Cutting a 12-site piece of the triangular lattice into fragments: lower bounds in the Hubbard model

The sites, with one orbital each, lie on a triangular grid:

   1   2   3
 4   5   6   7   8
               9  10  11
                    12

The 19 nearest-neighbour bonds are 1–2–3, 4–5–…–12, 1–4, 1–5, 2–5, 2–6, 3–6, 3–7, 7–9, 8–10 and 10–12. The Hamiltonian is H = −t Σ hᵢⱼ + Σ εᵢnᵢ + U Σ nᵢ↑nᵢ↓, where hᵢⱼ = Σσ (c†ᵢσ cⱼσ + h.c.) hops along a bond. Here t = −1 and U = 6, so energies are in units of |t|. The site energy εᵢ is −2 on site 4, and 0 elsewhere.

We bound E₀, the lowest energy of this finite lattice model with eight electrons, using interacting pieces of at most five sites.

Bounds are rounded outwards (lower ones down, upper ones up, after a tiny safety margin that can shift even round values), unless marked “about”. Gaps and percentages come from the printed numbers.

From above, the best determinant found, with Sᶻ = 2, gives −10.920 and a Lanczos vector of spin 1 over 245,025 determinants gives E₀ ≤ −11.520, with a hopping energy of −10.7. For a lower bound, put xᵢ = nᵢ − 1 and qᵢ = xᵢ²/2. Since Σxᵢ = −4, the on-site terms equal 6Σqᵢ − 2x₄ − 14, and any multiple μ(Σxᵢ + 4) can be subtracted. If H is cut into pieces, E₀ is at least the sum of their lowest eigenvalues, each taken over all electron numbers N and spins S (Anderson's bound).

Start with the bonds. Each term is shared equally among those of the 19 pieces that contain it. Here μ = −4.2, which leaves a constant of 2.8. Like pieces share a row.

piece | how many | N, S | energy ≥
h₁₂ + 2q₁ + 1.5q₂ + 1.4x₁ + 1.05x₂ | 9 | 1, 1/2 | −1.352
h₁₄ + 2q₁ + 3q₄ + 1.4x₁ + 1.1x₄ | 1 | 2, 0 | −1.115
h₂₅ + 1.5(q₂ + q₅) + 1.05(x₂ + x₅) | 4 | 2, 0 | −1.387
h₄₅ + 3q₄ + 1.5q₅ + 1.1x₄ + 1.05x₅ | 1 | 2, 0 | −1.170
h₈₉ + 2(q₈ + q₉) + 1.4(x₈ + x₉) | 1 | 1, 1/2 | −1.401
h₁₀,₁₁ + 1.5q₁₀ + 3q₁₁ + 1.05x₁₀ + 2.1x₁₁ | 2 | 1, 1/2 | −1.462
h₁₁,₁₂ + 3(q₁₁ + q₁₂) + 2.1(x₁₁ + x₁₂) | 1 | 1, 1/2 | −1.601

So E₀ ≥ 2.8 − 9×1.352 − 1.115 − 4×1.387 − 1.170 − 1.401 − 2×1.462 − 1.601 = −23.127. The pieces' ground states disagree: ⟨q₁⟩ is 0.119 in {1, 4} but 0.262 in {1, 5} (the symmetry-averaged trial state has 0.206). Moving a little of a term to the piece where it contributes the higher energy raises the sum.

The next table tunes the shares, then adds a free-electron piece that spans the whole graph (its minimum is −Σ|one-electron levels|), and then lets overlapping pieces trade terms Sᵢ·Sⱼ, xᵢxⱼ and longer hops that cancel in the sum. Each entry has its own tuned μ. A piece that lies inside a larger one is dropped.

pieces | how many | sites in each | equal | tuned | free piece | trades | gap/hopping energy | seconds
bonds | 19 | 2 | −23.09 | −22.74 | −14.11 | −14.11 | 24% | 2.1
stars (a site and its neighbours) | 6 | 4–5 | −13.18 | −12.36 | −12.36 | −12.23 | 6.6% | 5.5
connected triples | 29 | 3 | −18.91 | −14.08 | −13.73 | −13.24 | 16% | 7.0
triangles | 8 | 3 | −14.27 | −14.08 | −13.73 | −13.70 | 20% | 2.3
connected sets of four | 43 | 4 | −16.89 | −12.85 | −12.84 | −12.51 | 9.3% | 26
fused triangles (joined in pairs where they share a bond) | 6 | 3–4 | −13.45 | −12.93 | −12.90 | −12.74 | 11% | 1.6

For the stars, the three steps remove 49%, 0% and 8% of the equal shares' gap. Without the free piece, the tuned bonds do worse than simply dropping U, which gives about −15.60.

Here is a whole certificate on the stars, with the shares from the column “tuned” rounded. Here μ = −3.46, which leaves a constant of −0.16. A piece's slack is its mean in the trial state less its bound.

piece | copies | N, S | energy ≥ | slack
0.57h₁₂ + 0.25h₁₅ + 0.59h₂₃ + 0.38h₂₅ + 0.39h₂₆ + 0.24h₃₆ + 0.18h₅₆ + 2.02q₁ + 4.11q₂ + 2.12q₃ + 0.73q₅ + 0.85q₆ + 1.21x₁ + 2.18x₂ + 1.18x₃ + 0.47x₅ + 0.52x₆ | 1 | 3, 1/2 | −1.663 | 0.153
0.43h₁₂ + h₁₄ + h₄₅ + 0.75h₁₅ + 0.48h₂₅ + 0.28h₂₆ + 0.52h₅₆ + 3.98q₁ + 0.61q₂ + 6q₄ + 4.34q₅ + 1.97q₆ + 2.25x₁ + 0.5x₂ + 1.46x₄ + 2.52x₅ + 1.02x₆ | 1 | 4, 0 | −2.445 | 0.119
0.41h₂₃ + 0.14h₂₅ + 0.33h₂₆ + 0.44h₃₆ + 0.38h₃₇ + 0.3h₅₆ + 0.42h₆₇ + 1.28q₂ + 2.75q₃ + 0.93q₅ + 2.28q₆ + 0.97q₇ + 0.78x₂ + 1.49x₃ + 0.47x₅ + 1.25x₆ + 0.63x₇ | 1 | 4, 0 | −1.525 | 0.163
0.32h₃₆ + 0.62h₃₇ + 0.58h₆₇ + 0.6(h₇₈ + h₇₉) + 0.31h₈₉ + 1.13q₃ + 0.9q₆ + 4.23q₇ + 1.87(q₈ + q₉) + 0.79x₃ + 0.67x₆ + 2.27x₇ + 1.13(x₈ + x₉) | 1 | 3, 1/2 | −2.079 | 0.229
0.4(h₇₈ + h₇₉ + h₈,₁₀ + h₉,₁₀) + 0.47h₈₉ + 0.8q₇ + 2.98(q₈ + q₉) + 1.6q₁₀ + 0.56x₇ + 1.67(x₈ + x₉) + 0.92x₁₀ | 1 | 2, 1 | −1.376 | 0.100
0.22h₈₉ + 0.6(h₈,₁₀ + h₉,₁₀) + h₁₀,₁₁ + h₁₀,₁₂ + h₁₁,₁₂ + 1.15(q₈ + q₉) + 4.4q₁₀ + 6(q₁₁ + q₁₂) + 0.66(x₈ + x₉) + 2.54x₁₀ + 3.46(x₁₁ + x₁₂) | 1 | 4, 0 | −3.126 | 0.090

So E₀ ≥ −0.16 − 1.663 − 2.445 − 1.525 − 2.079 − 1.376 − 3.126 = −12.374. The slacks add up to 0.854, which is this certificate's gap, and 27% of that lies in the piece on {3, 6, 7, 8, 9}. The best entry in the table of all the cuts gives −12.23 ≤ E₀ ≤ −11.520.